A conformal image of the disc, of degree 13 and with twofold symmetry

The region is the image of |z| < 1 under f = z + z³/4 + 3z⁵/20 + 3z⁷/28 + z⁹/12 + z¹¹/44 + z¹³/52. Bound the lowest eigenvalue λ of the continuum −∇² with a hard wall.

Bounds are rounded outwards (lower ones down, upper ones up). Gaps and percentages come from the printed bounds.

Here f′ = 1 + 3z²/4 + 3z⁴/4 + 3z⁶/4 + 3z⁸/4 + z¹⁰/4 + z¹²/4. As (1 − z²)f′ = 1 − z²/4 − z¹⁰/2 − z¹⁴/4 has a positive real part, f is close-to-convex and so one-to-one (Kaplan). Pulled back to the disc, with z = r exp(iθ), the problem is −∇²ψ = λ|f′|²ψ. The area is π(1 + 3/16 + 9/80 + 9/112 + 1/16 + 1/176 + 1/208) ≤ 1.45335π, so with j = 2.4048255…, Faber–Krahn gives λ ≥ j²/1.45335 ≥ 3.979. The trial state 1 − r² gives λ ≤ 1/(1/6 + 3/320 + 3/1120 + 1/896 + 1/1760 + 1/27456 + 1/43680) ≤ 5.542. The torsion function solves −∇²w₁ = |f′|² term by term:

source | term of w₁ | ∫source×w₁/π
1 | (1 − r²)/4 | 0.145684
9r⁴/16 | (1 − r⁶)/64 | 0.014497
9r⁸/16 | 9(1 − r¹⁰)/1600 | 0.005994
9r¹²/16 | 9(1 − r¹⁴)/3136 | 0.003281
9r¹⁶/16 | (1 − r¹⁸)/576 | 0.002073
r²⁰/16 | (1 − r²²)/7744 | 0.000159
r²⁴/16 | (1 − r²⁶)/10816 | 0.000116
3r²/2 × cos 2θ | (r² − r⁴)/8 × cos 2θ | 0.012414
9r⁶/8 × cos 2θ | 3(r² − r⁸)/160 × cos 2θ | 0.003965
9r¹⁰/8 × cos 2θ | 9(r² − r¹²)/1120 × cos 2θ | 0.002210
9r¹⁴/8 × cos 2θ | (r² − r¹⁶)/224 × cos 2θ | 0.001413
3r¹⁸/8 × cos 2θ | (r² − r²⁰)/1056 × cos 2θ | 0.000328
r²²/8 × cos 2θ | (r² − r²⁴)/4576 × cos 2θ | 0.000080
3r⁴/2 × cos 4θ | 3(r⁴ − r⁶)/40 × cos 4θ | 0.003281
9r⁸/8 × cos 4θ | 3(r⁴ − r¹⁰)/224 × cos 4θ | 0.001371
9r¹²/8 × cos 4θ | (r⁴ − r¹⁴)/160 × cos 4θ | 0.000876
3r¹⁶/8 × cos 4θ | 3(r⁴ − r¹⁸)/2464 × cos 4θ | 0.000203
3r²⁰/8 × cos 4θ | (r⁴ − r²²)/1248 × cos 4θ | 0.000149
3r⁶/2 × cos 6θ | 3(r⁶ − r⁸)/56 × cos 6θ | 0.001184
9r¹⁰/8 × cos 6θ | (r⁶ − r¹²)/96 × cos 6θ | 0.000564
3r¹⁴/8 × cos 6θ | 3(r⁶ − r¹⁶)/1760 × cos 6θ | 0.000130
3r¹⁸/8 × cos 6θ | 3(r⁶ − r²⁰)/2912 × cos 6θ | 0.000095
3r⁸/2 × cos 8θ | (r⁸ − r¹⁰)/24 × cos 8θ | 0.000449
3r¹²/8 × cos 8θ | (r⁸ − r¹⁴)/352 × cos 8θ | 0.000077
3r¹⁶/8 × cos 8θ | 3(r⁸ − r¹⁸)/2080 × cos 8θ | 0.000056
r¹⁰/2 × cos 10θ | (r¹⁰ − r¹²)/88 × cos 10θ | 0.000033
3r¹⁴/8 × cos 10θ | (r¹⁰ − r¹⁶)/416 × cos 10θ | 0.000018
r¹²/2 × cos 12θ | (r¹² − r¹⁴)/104 × cos 12θ | 0.000013

The last column adds up to m₁ ≤ 0.20072. The disc with the same torsional rigidity πm₁ has a lower level (Kohler-Jobin), so λ ≥ j²/√(8m₁) ≥ 4.5638. Iterate −∇²wₙ₊₁ = |f′|²wₙ exactly, with mₙ = ∫|f′|²wₙ/π and m₀ = area/π. Then wₙ has the energy m₂ₙ₋₁/m₂ₙ, an upper bound, and the variance m₂ₙ₋₂/m₂ₙ − (m₂ₙ₋₁/m₂ₙ)². From below, Payne–Rayner's (∫ψ)² ≥ (4π/λ)∫ψ² gives λ²ⁿ⁺¹ ≥ 4/m₂ₙ, and Temple can use λ₂ ≥ 7.95, twice Faber–Krahn's bound (Krahn–Szegő).

n | m₂ₙ₋₁ | m₂ₙ | variance | Payne–Rayner | Temple | upper | Temple's gap/upper | time so far
1 | 0.2007134 | 0.03697389 | 9.839 | 4.7649 | 1.526 | 5.429 | 72% | 9 ms
2 | 0.007070839 | 0.001364713 | 0.25 | 4.9363 | 5.091 | 5.182 | 1.8% | 60 ms
3 | 0.0002641694 | 5.118888×10⁻⁵ | 0.0277 | 5.0001 | 5.1507 | 5.1607 | 0.19% | 0.2 s

The best mixtures of the first two, three and four iterates put λ in [5.112, 5.167], [5.1561, 5.1576] and [5.157457, 5.157464]. Against the last upper bound, Faber–Krahn is 23% too low, and Kohler-Jobin 12%.